Density-matrix bounds for H₂NF and H₂NN at infinite separation

A is fluoramine (H₂NF). The model geometry is Cs, with these bond lengths in Å: N–F 1.40; each N–H 1.03. Angles: H1–N–H2 104°, H1–N–F 103°. H_A is its Coulomb Hamiltonian in the natural orbitals of a ¹A′ CASSCF(6,6)/cc-pVDZ solution (Cs labels), with 6 inner orbitals (5 a′, 1 a″) kept full. It is counted from the determinant with occupations |222000⟩, at −154.9696 hartree.
1 (a′): σ(N–H); N 2p 54%, H 1s 33%
2 (a″): σ(N–H); N 2p 60%, H 1s 39%
3 (a′): σ(N–F); F 2p 63%, N 2p 33%
4 (a′): σ*(N–F); N 2p 49%, F 2p 31%
5 (a″): σ*(N–H); H 1s 58%, N 2p 35%
6 (a′): σ*(N–H); H 1s 53%, N 2p 22%, non-valence 11%

B is triplet isodiazene (H₂NN). The model geometry, chosen for the triplet, is Cs, with these bond lengths in Å: N1–N2 1.33; N1–H1, N1–H2 1.02. Angles: H1–N1–H2 111°, H1–N1–N2 114°. H_B is its Coulomb Hamiltonian in the natural orbitals of a ³A″ CASSCF(4,4)/cc-pVDZ solution (Cs labels), with 6 inner orbitals (5 a′, 1 a″) kept full. It is counted from the determinant with occupations |2110⟩, at −109.9868 hartree.
7 (a′): σ(N1–N2); N1 2p 44%, N2 2p 44%
8 (a′): π*(N1–N2); N2 2p 86%, N1 2p 11%
9 (a″): N2 2p
10 (a′): σ*(N1–N2); N2 2p 39%, N1 2p 32%

E is the lowest energy, in millihartree (mEh), of H = H_A + H_B with 10 electrons, in any spin and shared in any way between these fixed orbitals. This finite model is defined by its integrals in double precision, and its lower bounds say nothing about the continuum. Does a lower bound for the whole equal the sum of those for the parts?

Energy bounds are rounded outwards (lower ones down, upper ones up). The gaps and percentages that follow come from the printed numbers.

⟨H⟩ is linear in the one- and two-electron density matrices (the moments), so its minimum under conditions that every state obeys is a lower bound, here certified in interval arithmetic. The minimizing moments are called the optimum. With annihilators a, occupations n = a†a and their total N, ⟨Y†Y⟩ ≥ 0 for any linear combination Y of monomials aa (D), a†a† (Q) or a†a (G). For aaa (T1) or a†aa (T2), the three-electron terms cancel in ⟨Y†Y + YY†⟩ ≥ 0. T2′ is ⟨Y†Y + CC†⟩ ≥ 0, where C is of type a†aa and Y adds single annihilators to it.

With 6 electrons, A's lowest singlet has the leading weights |222000⟩ 0.955, |220200⟩ 0.020, |112011⟩ 0.0080, |202020⟩ 0.0052. With 4 electrons, B's lowest triplet has the leading weights |2110⟩ 0.988, |0112⟩ 0.0087, |1111⟩ 0.0028. H conserves N_A, the number of electrons on A, so each part can be bounded alone at each charge, by DQG from below and full CI from above.
N_A | charges | spins of the trial states | E_A in | E_B in | sum in
4 | H₂NF²⁺ + H₂NN²⁻ | 1, 0 | [1662.5, 1673.2] | [917.3, 917.4] | [2579.8, 2590.6]
5 | H₂NF⁺ + H₂NN⁻ | 1/2, 1/2 | [538.9, 551.1] | [169.8, 171.0] | [708.7, 722.1]
6 | H₂NF + H₂NN | 0, 1 | [−95.464, −90.469] | [−23.052, −21.729] | [−118.516, −112.198]
7 | H₂NF⁻ + H₂NN⁺ | 1/2, 1/2 | [361.2, 368.0] | [381.9, 382.9] | [743.1, 750.9]
8 | H₂NF²⁻ + H₂NN²⁺ | 1, 0 | [1472.8, 1481.0] | [1374.0, 1374.1] | [2846.8, 2855.1]
By the same method, the other splits lie above 6181. So −118.516 ≤ E ≤ −112.198, and this model's lowest split is H₂NF + H₂NN. T1 and T2′ on each part raise the lower bound to −112.342. The trial energy of H₂NF⁺ + H₂NN⁻ is 834.298 mEh higher. This transfer energy is not the real species', since the orbitals were optimized for H₂NF + H₂NN, and favour those charges. The correlation energy, −E, is thus 112.198 mEh.

Now bound all 10 orbitals together, with spin-averaged moments and only ⟨X(N − 10)⟩ = 0 for X = 1 or a†a. The integer cuts are ⟨(N_A − j)(N_A − j − 1)⟩ ≥ 0 for whole j, which hold since no integer lies between j and j + 1. Gaps are to the numerically exact trial energy, −112.198. The last four columns are rounded, uncertified moments of each optimum.
conditions | E ≥ | gap over correlation energy | seconds | ⟨N_A⟩ | its variance | ⟨H_A⟩ | ⟨H_B⟩
DQ | −5200 | 4535% | 0.3 | 6.000 | −12.000 | −2765.8 | −2433.7
DQ, and variance ≥ 0 | −968 | 763% | 0.5 | 6.000 | 0.000 | −622.9 | −344.3
DQG | −118.80 | 5.9% | 0.7 | 6.000 | 0.000 | −95.6 | −23.2
DQG+T1 | −113.607 | 1.3% | 1.5 | 6.000 | 0.000 | −91.7 | −21.9
DQG, plus T1 and T2′ on each part | −112.425 | 0.20% | 2.9 | 6.000 | 0.000 | −90.8 | −21.6
DQG+T1+T2′ | −112.341 | 0.13% | 13 | 6.000 | 0.000 | −90.6 | −21.7
DQG and integer cuts | −118.80 | 5.9% | 1.2 | 6.000 | 0.000 | −95.6 | −23.2
DQG+T1+T2′ and integer cuts | −112.341 | 0.13% | 16 | 6.000 | 0.000 | −90.6 | −21.7

DQ allows a negative variance, which G forbids with Y = N_A − 6.000. Variance ≥ 0 alone brings 83% of G's gain. DQG on the whole is 0.284 mEh (0.25% of the correlation energy) below DQG on the parts. Its occupations are 1.97, 1.97, 1.95, 0.05, 0.03, 0.03, 1.98, 1.00, 1.00, 0.02, against 1.98, 1.98, 1.95, 0.05, 0.02, 0.02, 1.98, 1.00, 1.00, 0.02 in Ψ, the product of the two trial states, each averaged over its spin.

The DQG optimum violates T1 across the two parts, for example on orbitals 3 [A: σ(N–F)] and 9 [B: N2 2p]. For Y = a₉↓a₉↑a₃↑ (braces are anticommutators), {Y†, Y} = n₃↑n₉↑n₉↓ + (1−n₃↑)(1−n₉↑)(1−n₉↓) = 1 − n₃↑ − n₉↑ − n₉↓ + n₃↑n₉↑ + n₃↑n₉↓ + n₉↑n₉↓ has the rounded mean 0.000 in Ψ, but −0.005 in that optimum. Adding this inequality gives E ≥ −118.77, closing 0.5% of the gap.

The DQG optimum violates T2 across the two parts, for example on orbitals 4 [A: σ*(N–F)] and 9 [B: N2 2p]. For Y = a†₄↓a₉↓a₉↑, {Y†, Y} = (1−n₄↓)n₉↑n₉↓ + n₄↓(1−n₉↑)(1−n₉↓) = n₄↓ − n₄↓n₉↑ − n₄↓n₉↓ + n₉↑n₉↓ has the rounded mean 0.000 in Ψ, but −0.005 in that optimum. Adding this inequality gives E ≥ −118.77, closing 0.5% of the gap. Some tries that closed less are left out.